Necessary and sufficient conditions for the well e^(−r) − e^(−6r)/2 to bind

In the continuum in three dimensions, H = −∇² − g v(r) (ħ = 1, mass ½), with v(r) = e^(−r) − e^(−6r)/2. For angular momenta ℓ = 0, 1, 2, 3, 5, 6 and 8, bound the coupling at which the first bound state appears.

Bounds and their coefficients are rounded outwards (lower bounds down, sufficient couplings up). The table of lower bounds and the errors come from the printed numbers.

With t = ln r and λ = ℓ + ½, a sector binds exactly when some w(t), which stands for √r times the radial function, has ∫(w′² + λ²w²) dt < g∫q w² dt, where q = r²v. Hölder's inequality and the sharp Sobolev inequality on the line then require g^p I(p) ≥ C(2λ)^(2p−1), with I(p) = ∫q^p dt and C = p^p Γ(p)²/((p − 1)^(p−1) Γ(2p)) (Glaser–Martin–Grosse–Thirring). p = 1 is Bargmann's condition.

I(1) = ∫ [r e^(−r) − r e^(−6r)/2] dr = 1 − 1/72 = 71/72 ≈ 0.986111, so g ≥ 144λ/71
I(5/4) = ∫ r^(3/2) (e^(−r) − e^(−6r)/2)^(5/4) dr ≈ 0.752580, so g ≥ 3.2368λ^(6/5)
I(3/2) = ∫ r²(e^(−r) − e^(−6r)/2)^(3/2) dr ≈ 0.587258, so g ≥ 3.6416λ^(4/3)
I(2) = ∫ [r³e^(−2r) − r³e^(−7r) + r³e^(−12r)/4] dr = 3/8 − 6/2401 + 1/13824 = 12366241/33191424 ≈ 0.372573, so g ≥ 3.7834λ^(3/2)
I(3) = ∫ [r⁵e^(−3r) − 3r⁵e^(−8r)/2 + 3r⁵e^(−13r)/4 − r⁵e^(−18r)/8] dr = 40/243 − 45/65536 + 90/4826809 − 5/11337408 ≈ 0.163941, so g ≥ 3.5281λ^(5/3)
I(4) = ∫ [r⁷e^(−4r) − 2r⁷e^(−9r) + 3r⁷e^(−14r)/2 − r⁷e^(−19r)/2 + r⁷e^(−24r)/16] dr ≈ 0.0766751, so g ≥ 3.2608λ^(7/4)
I(6) = ∫ [r¹¹e^(−6r) − 3r¹¹e^(−11r) + 15r¹¹e^(−16r)/4 − 5r¹¹e^(−21r)/2 + 15r¹¹e^(−26r)/16 − 3r¹¹e^(−31r)/16 + r¹¹e^(−36r)/64] dr ≈ 0.0182999, so g ≥ 2.9064λ^(11/6)
p → ∞ is Hardy's bound. q peaks at r ≈ 2.00, where dq/dr = r(3r − 1)e^(−6r) − r(r − 2)e^(−r) vanishes, and q ≤ 0.54133 gives g ≥ 1.8473λ².

The resulting lower bounds on g are:
ℓ | p = 1 | 5/4 | 3/2 | 2 | 3 | 4 | 6 | ∞
0 | 1.01 | 1.408 | 1.4451 | 1.33 | 1.11 | 0.969 | 0.815 | 0.461
1 | 3.04 | 5.26 | 6.25 | 6.95 | 6.93 | 6.62 | 6.11 | 4.15
2 | 5.07 | 9.71 | 12.3 | 14.9 | 16.247 | 16.20 | 15.59 | 11.5
3 | 7.09 | 14.5 | 19.3 | 24.7 | 28.46 | 29.204 | 28.89 | 22.6
5 | 11.1 | 25.0 | 35.3 | 48.8 | 60.4 | 64.4 | 66.173 | 55.8
6 | 13.1 | 30.5 | 44.1 | 62.6 | 79.8 | 86.2 | 89.88 | 78.0
8 | 17.2 | 42.2 | 63.1 | 93.7 | 124 | 137 | 146.9 | 133

Martin's s-wave condition is g² ∫v dr ∫r²v dr ≥ 1. Here ∫v dr = 1 − 1/12 = 11/12 ≈ 0.916667 and ∫r²v dr = 2 − 1/216 = 431/216 ≈ 1.99537, so g ≥ 0.73.

Any trial w gives a sufficient coupling, the left side's integral over the right's. Calogero's has a kink at r = R, and the Sobolev optimizers are smooth.
ℓ = 0: √min(r/R, R/r) with R = 1.8 gives 1/0.59428, or 1.69. √sech(ln(r/1.7)) gives (3π/8)/0.808740, or 1.4568.
ℓ = 1: min(r/R, R/r)^(3/2) with R = 1.9 gives 3/0.30846, or 9.73. sech(3 ln(r/1.8)/2) gives 4/0.560922, or 7.132.
ℓ = 2: min(r/R, R/r)^(5/2) with R = 2 gives 5/0.20206, or 24.8. sech²(5 ln(r/1.9)/4) gives 8/0.488561, or 16.375.
ℓ = 3: min(r/R, R/r)^(7/2) with R = 2 gives 7/0.14893, or 47.1. sech³(7 ln(r/1.9)/6) gives (64/5)/0.436692, or 29.312.
ℓ = 5: min(r/R, R/r)^(11/2) with R = 2 gives 11/0.096860, or 113.6. sech⁵(11 ln(r/1.9)/10) gives (512/21)/0.367852, or 66.280.
ℓ = 6: min(r/R, R/r)^(13/2) with R = 2 gives 13/0.082323, or 158.0. sech⁸(13 ln(r/1.9)/16) gives (32768/935)/0.386965, or 90.57.
ℓ = 8: min(r/R, R/r)^(17/2) with R = 2 gives 17/0.063252, or 269. sech⁸(17 ln(r/1.9)/16) gives (32768/715)/0.306564, or 149.50.

A validated node count gives the true thresholds, and relative errors are measured from the middle of its interval. The table has them for the better upper bound and for the best finite p above. Its last columns share out the latter's loss, unless that is negligible, between the two inequalities, in the true state (uncertified).
ℓ | between | upper bound's error | p | its error | Hölder's share | Sobolev's
0 | 1.45448 and 1.45449 | 0.16% | 3/2 | 0.65% | 83% | 17%
1 | 7.0626 and 7.0627 | 0.98% | 2 | 1.6% | 62% | 38%
2 | 16.3280 and 16.3281 | 0.29% | 3 | 0.50% | 65% | 35%
3 | 29.2744 and 29.2745 | 0.13% | 4 | 0.24% | 66% | 34%
5 | 66.2365 and 66.2366 | 0.066% | 6 | 0.096% | 67% | 33%
6 | 90.256 and 90.257 | 0.35% | 6 | 0.42% | 56% | 44%
8 | 149.377 and 149.378 | 0.082% | 6 | 1.7% | 53% | 47%